27 free fermions in a polyomino of 14 squares

A B C · · ·
D E F G H I
J K L M N ·

A to N are unit squares. Spinless fermions fill the lowest 27 levels λₙ of the continuum −∇² in their union, which has hard walls. Bound each level and the total energy. How sharp is Yang's inequality?

Bounds are rounded outwards (lower ones down, upper ones up). Gaps and percentages come from the printed bounds.

With area 14, the Li–Yau bound on the sum is 2π×27²/14 ≥ 327.1. Cutting the region into rectangles, and freeing each side that isn't entirely wall, lowers every level. A rectangle's levels are π² times the sum of (half-waves/length)² along x and y:

piece | size | hard on | levels/π²
ABCDEFJKL | 3×3 | left, bottom, top | (1/6)² + (1/3)² = 5/36; (1/2)² + (1/3)² = 13/36; (1/6)² + (2/3)² = 17/36; (1/2)² + (2/3)² = 25/36; (5/6)² + (1/3)² = 29/36; (1/6)² + 1 = 37/36; (5/6)² + (2/3)² = 41/36; (1/2)² + 1 = 5/4; (7/6)² + (1/3)² = 53/36; (5/6)² + 1 = 61/36; (1/6)² + (4/3)² = 65/36; (7/6)² + (2/3)² = 65/36; (1/2)² + (4/3)² = 73/36; (7/6)² + 1 = 85/36; (3/2)² + (1/3)² = 85/36; (5/6)² + (4/3)² = 89/36; (3/2)² + (2/3)² = 97/36; too high: (1/6)² + (5/3)² = 101/36
GHMN | 2×2 | bottom, top | 0 + (1/2)² = 1/4; (1/2)² + (1/2)² = 1/2; 0 + 1 = 1; (1/2)² + 1 = 5/4; 1 + (1/2)² = 5/4; 1 + 1 = 2; 0 + (3/2)² = 9/4; (1/2)² + (3/2)² = 5/2; (3/2)² + (1/2)² = 5/2; too high: 1 + (3/2)² = 13/4
I | 1×1 | right, bottom, top | (1/2)² + 1 = 5/4; too high: (3/2)² + 1 = 13/4

Hard partitions raise every level:

piece | size | levels/π²
ABCDEFJKL | 3×3 | (1/3)² + (1/3)² = 2/9; (1/3)² + (2/3)² = 5/9; (2/3)² + (1/3)² = 5/9; (2/3)² + (2/3)² = 8/9; (1/3)² + 1 = 10/9; 1 + (1/3)² = 10/9; (2/3)² + 1 = 13/9; 1 + (2/3)² = 13/9; (1/3)² + (4/3)² = 17/9; (4/3)² + (1/3)² = 17/9; 1 + 1 = 2; (2/3)² + (4/3)² = 20/9; (4/3)² + (2/3)² = 20/9; 1 + (4/3)² = 25/9; (4/3)² + 1 = 25/9; (1/3)² + (5/3)² = 26/9; (5/3)² + (1/3)² = 26/9; (2/3)² + (5/3)² = 29/9; (5/3)² + (2/3)² = 29/9; too high: (4/3)² + (4/3)² = 32/9
GHMN | 2×2 | (1/2)² + (1/2)² = 1/2; (1/2)² + 1 = 5/4; 1 + (1/2)² = 5/4; 1 + 1 = 2; (1/2)² + (3/2)² = 5/2; (3/2)² + (1/2)² = 5/2; 1 + (3/2)² = 13/4; (3/2)² + 1 = 13/4; too high: (1/2)² + 2² = 17/4
I | 1×1 | 1 + 1 = 2; too high: 1 + 2² = 5

Crouzeix–Raviart levels μₙ on triangles of diameter at most h give 1/λₙ ≤ 1/μₙ + (0.1893h)² (Liu). This proves λ₃₀ ≥ 33.1, which lets the Lehmann–Goerisch method turn 29 piecewise polynomial Ritz functions into lower bounds. Level by level, there are four lower bounds and two upper ones:

n | ≥ cut | ≥ enclosing 6×3 box | ≥ Liu | ≥ Lehmann | ≤ Ritz | ≤ partitioned
1 | 1.37 | 1.37 | 1.90 | 1.90601 | 1.90602 | 2.20
2 | 2.46 | 2.19 | 3.41 | 3.42201 | 3.42203 | 4.94
3 | 3.56 | 3.56 | 5.09 | 5.10831 | 5.10832 | 5.49
4 | 4.66 | 4.66 | 5.39 | 5.41378 | 5.41379 | 5.49
5 | 4.93 | 5.48 | 7.40 | 7.43859 | 7.43861 | 8.78
6 | 6.85 | 5.48 | 8.74 | 8.78452 | 8.78454 | 10.97
7 | 7.95 | 6.85 | 10.08 | 10.14648 | 10.14650 | 10.97
8 | 9.86 | 7.95 | 10.78 | 10.83875 | 10.83876 | 12.34
9 | 10.14 | 8.77 | 11.53 | 11.59380 | 11.59381 | 12.34
10 | 11.24 | 10.14 | 12.29 | 12.36955 | 12.36957 | 14.26
11 | 12.33 | 10.96 | 13.87 | 13.94937 | 13.94939 | 14.26
12 | 12.33 | 10.96 | 14.44 | 14.52778 | 14.52780 | 18.65
13 | 12.33 | 11.24 | 15.78 | 15.90007 | 15.90009 | 18.65
14 | 12.33 | 12.33 | 17.10 | 17.21732 | 17.21735 | 19.74
15 | 14.53 | 14.25 | 18.35 | 18.52063 | 18.52066 | 19.74
16 | 16.72 | 14.25 | 19.60 | 19.73920 | 19.73921 | 19.74
17 | 17.82 | 14.53 | 19.77 | 19.95903 | 19.95908 | 21.94
18 | 17.82 | 16.72 | 21.12 | 21.32434 | 21.32442 | 21.94
19 | 19.73 | 17.82 | 21.59 | 21.79338 | 21.79346 | 24.68
20 | 20.01 | 17.82 | 23.43 | 23.68511 | 23.68522 | 24.68
21 | 22.20 | 18.64 | 24.01 | 24.22196 | 24.22219 | 27.42
22 | 23.30 | 18.64 | 25.65 | 25.95321 | 25.95348 | 27.42
23 | 23.30 | 19.73 | 26.08 | 26.38103 | 26.38140 | 28.52
24 | 24.39 | 20.01 | 27.73 | 28.03161 | 28.03245 | 28.52
25 | 24.67 | 21.93 | 27.97 | 28.33962 | 28.34004 | 31.81
26 | 24.67 | 21.93 | 28.67 | 29.01430 | 29.01529 | 31.81
27 | 26.59 | 23.30 | 30.54 | 30.95366 | 30.95583 | 32.08

Below, bracketing sums the cut and partitioned columns, and the finer Liu row and the last row sum theirs. The other rows are separate runs. Rows with a polynomial degree use Lehmann–Goerisch and Ritz, on meshes that are plain or graded towards the re-entrant corners. Liu's totals are compared with the last upper bound.

method | size | total ≥ | total ≤ | gap/upper | time
bracketing | 3 and 3 pieces | 388 | 500 | 22% | –
Liu, h = 0.35 | 636 edges | 400.2 | – | 12% | 0.1 s
Liu, h = 0.088 | 10608 edges | 452.3 | – | 0.93% | 2.9 s
degree 2 | 189 functions | no bound, as Ritz value 29 is 34.09 | 475.8 | – | 10 ms
degree 3 | 451 functions | 450.0 | 457.7 | 1.7% | 50 ms
degree 3, graded | 655 functions | 451.4 | 457.4 | 1.3% | 80 ms
degree 5, graded | 2471 functions | 456.5334 | 456.5394 | 0.0013% | 0.2 s

In the plane, Yang's second inequality limits each level to three times the mean of those before it. For n = 2 to 27, the Ritz values make that at most 5.72, 8.00, 10.5, 11.9, 14.0, 16.1, 18.1, 19.9, 21.6, 23.2, 24.9, 26.4, 28.1, 29.8, 31.5, 33.2, 34.8, 36.4, 37.9, 39.6, 41.2, 42.8, 44.4, 46.1, 47.6, 49.2. It comes closest at n = 3, where Lehmann's bound is 64% of the limit.